The ground-state spin of spins 5/2 on a ring of 4 linked triangles

All 12 sites have spin s = 5/2. H = Σ J Sᵢ·Sⱼ over 16 bonds:
J = 2 on 1–12, 3–4, 6–7, 9–10
J = 1 on 1–2, 1–3, 2–3, 4–5, 4–6, 5–6, 7–8, 7–9, 8–9, 10–11, 10–12, 11–12
Without diagonalizing, which total spin from 0 to 30 has the least energy E(S)? M is the total Sᶻ.

Bounds are rounded outwards (lower ones down, upper ones up). Differences and the percentage come from the printed bounds.

Lieb–Mattis fails on the loop 1–2–3–1, with its 3 antiferromagnetic bonds. A best collinear state turns 3, 6, 9, 12 down and frustrates 1–2, 4–5, 7–8, 10–11, for an energy −125 + 2×25 = −75 and |M| = 10. Others tie with it at |M| = 0 and 5. A matrix-product state certifies E(0) ≤ −104.44. Any sector with a lower bound above that is out.

Split H − 5.5M into solvable pieces, whose minima add up to a lower bound. S(A) sums the spins on the sites A, and a ⊗ b → c gives the sizes of two spins and of their sum. M′ is a piece's own M:
  2 S₁·S₁₂ − 2M′ is least at 5/2 ⊗ 5/2 → 0: 2×(−8.75) − 2×0 = −17.5; likewise S₃·S₄, S₆·S₇ and S₉·S₁₀
  0.5 S(1,2,3)² − 3.5M′ is least at spin 5/2: 0.5×8.75 − 3.5×(5/2) = −4.375; likewise S(4,5,6)², S(7,8,9)² and S(10,11,12)²
The pieces' fields total 3.5 + 2 = 5.5 on 1, 3, 4, 6, 7, 9, 10, 12; 3.5 on 2, 5, 8, 11. The field missing on single spins costs at most 4×2×(5/2) = 20. Subtract the squares' s(s+1) terms, 52.5. The sum is −4×17.5 − 4×4.375 − 20 − 52.5 = −160, so at M = S, E(S) ≥ −160 + 5.5S. That reaches −104.44 at S ≈ 10.10, and excludes S ≥ 11.

A moment bound minimizes ⟨H⟩ requiring only ⟨O†O⟩ ≥ 0 for spin polynomials O of a given degree (at degree 3, scalars and vectors on connected sites), and that S² acts as S(S+1) in the moments used. Optimality adds two facts about a sector's lowest state: ⟨[H, Sᵢ·Sⱼ×Sₖ]⟩ = 0, and ⟨[O, [H, O]]⟩ ≥ 0 for O = Σ c Sᵢ·Sⱼ. Certified bounds on E(S) (costs are for S = 0), with a dash where one wasn't run:
S | multiplets | degree 1 (12 moments, <0.1 s) ≥ | degree 2 (321, 0.3 s) ≥ | + optimality (321, 0.4 s) ≥ | + degree 3 (831, 0.9 s) ≥ | trial ≤
0 | 1,949,156 | −122.51 | −106.08 | −105.95 | −105.24 | −104.44
1 | 5,696,691 | −122.26 | −105.84 | −105.73 | −105.03 | −104.15
2 | 9,010,561 | −121.76 | −105.35 | −105.25 | −104.58 | −103.63
3 | 1.2×10⁷ | −121.01 | −104.60 | −104.51 | −103.86 | –
4 | 1.3×10⁷ | −120.01 | −103.61 | – | – | –
5 | 1.4×10⁷ | −118.76 | −102.37 | – | – | –
6 | 1.5×10⁷ | −117.26 | −100.86 | – | – | –
7 | 1.4×10⁷ | −115.51 | −99.09 | – | – | –
8 | 1.3×10⁷ | −113.51 | −97.04 | – | – | –
9 | 1.1×10⁷ | −111.26 | −94.70 | – | – | –
10 | 9,383,451 | −108.76 | −92.00 | – | – | –
The spins not listed are already excluded.

Degree 1 removes none; degree 2 removes S = 4 to 10; optimality removes none; degree 3 removes S = 3. E(0) is enclosed to 0.8 (0.77% of 104.44). The bounds don't decide among S = 0, 1 and 2. The trial energy for S = 1 is 0.29 above that for 0, and E(1) is enclosed to 0.88.

Uncertified, symmetrized ⟨Sᵢ·Sⱼ⟩ at S = 0 in the last relaxation (trial state in brackets), for one bond of each symmetry class: −4.39 (−4.37) on 1–2, −2.02 (−1.88) on 1–3, −7.76 (−7.75) on 1–12.